Is there a gap in a qubit chain with the moves 001 ↔ 101 and 011 ↔ 100?

Each site of an infinite chain has the states |0⟩, |1⟩, and H = Σhᵢ, where hᵢ acts on 3 consecutive sites as P₁ + P₂, with orthogonal projectors on
P₁: |001⟩ − 2|101⟩
P₂: |011⟩ − 3|100⟩
Bound Δ, the infimum of the positive spectrum over all finite defects and domain walls between zero-energy states.

All bounds are rounded outwards (lower ones down, upper ones up). The percentage width comes from the printed bounds, as does the percentage after “at least”, which is rounded down.

Up to period 3, the repeating patterns on which no term acts are 0 and 1.

Upper bounds. H maps a finite defect in such patterns only to other shapes and positions of it, and any positive level among these is at least Δ (z is the Bloch phase per step, tried at ±1). A search of hundreds of defects for low levels gave this example:
- …000 10001100 111… reaches more than 1000 shapes. Keeping 3, 10, 40, 200, 1000 of them, always adding the narrowest neighbour (widths up to 8, 8, 8, 9, 11), and minimizing ⟨H²⟩/⟨H⟩, which ignores zero modes, gives Δ ≤ 2.07, 0.423, 0.0706, 0.0302, 0.0183, the last at z = 1.

On 4 sites, h₁+h₂ splits the strings on which it acts into connected classes:
0001 0101 (and 2 more with this spectrum): [[1,−2], [−2,4]]/5, eigenvalues 0, 1
0011 0100 1011 1100: [[3,−3,−4,0], [−3,9,0,0], [−4,0,9,−3], [0,0,−3,9]]/10, characteristic polynomial x(x − 1)(10x² − 20x + 9), eigenvalues 0, (10 − √10)/10, 1, (10 + √10)/10
0111 1001 1101: [[1,−3,0], [−3,11,−4], [0,−4,8]]/10, characteristic polynomial x(50x² − 100x + 41), eigenvalues 0, (10 − 3√2)/10, (10 + 3√2)/10

On 5 sites, h₁+h₂+h₃ has these classes:
the 10 strings connected to 00001: eigenvalues 0, 0.0165, 0.455, 0.520, 0.841, …
00010 01010: [[1,−2], [−2,4]]/5, eigenvalues 0, 1
the 10 strings connected to 00011: eigenvalues 0, 0.0114, 0.491, 0.578, 0.875, …
00110 01000 10110 11000: [[3,−3,−4,0], [−3,9,0,0], [−4,0,9,−3], [0,0,−3,9]]/10, characteristic polynomial x(x − 1)(10x² − 20x + 9), eigenvalues 0, (10 − √10)/10, 1, (10 + √10)/10
01110 10010 11010: [[1,−3,0], [−3,11,−4], [0,−4,8]]/10, characteristic polynomial x(50x² − 100x + 41), eigenvalues 0, (10 − 3√2)/10, (10 + 3√2)/10

Lower bounds. Let εₘ be the least nonzero level of m consecutive terms with open ends. Terms more than 2 apart commute, so their products are ≥ 0, and ‖h‖ ≤ 1. Squaring the block and adding its translates, as Knabe did, then gives Δ ≥ (mεₘ − 2²)/(m − 2), which no length below makes positive. More flexibly, a semidefinite program makes Σᵢⱼhᵢhⱼ/(m − |i − j|) − γΣhᵢ/m + Y⊗1 − 1⊗Y ≥ 0 on the block, where Y acts on the excited states of m − 1 terms, within each class of strings that they connect. Over all translates Y cancels and only distant products are missing, so H² ≥ γH and Δ ≥ γ.
m | largest matrix | εₘ ≥ | in the class of | unknowns in Y | γ | seconds
3 | 10 | 0.0113 | 00011 | 12 | fails (≈ −0.97) | 0.03
4 | 21 | 0.00183 | 000011 | 100 | fails (≈ −0.96) | 0.04
5 | 42 | 0.000909 | 0000011 | 510 | fails (≈ −0.035) | 0.2
6 | 85 | 0.000909 | 00000110 | 2226 | 0.0111 | 4
7 | 170 | 0.000963 | 000000010 | – | not run | 0.06
8 | 341 | 0.00114 | 0000000110 | – | not run | 0.2

What mattered at m = 6. Each version of that inequality is limited by a worst block state (uncertified), whose products at distance 0, 1, … add up to about the best γ, in units of its energy. With Y = 0 it has 4, 5, 46, 5, 40, ≈0% of its energy on successive terms, whereas Y forces equal shares.
version | % of its energy in the leading parts of h | products by distance | γ
Y = 0 | P₁: 51, P₂: 49 | 1.000, −0.018, −1.472, 0.015, 0.016, ≈0 | none
no products beyond distance 2 | P₁: 68, P₂: 32 | 1.000, −0.103, −1.055 | none
full | P₁: 88, P₂: 12 | 1.0000, −0.0497, −1.0360, 0.0175, 0.0778, 0.0016 | 0.0111

So 0.0111 ≤ Δ ≤ 0.0183, a width of 39% of the upper bound. The level ε₈ ≤ 0.00115, with 5, 6, 36, 6, 39, 2, 6, ≈0% of its energy on successive terms, lies at least 89% below Δ: the ends put it inside the bulk gap.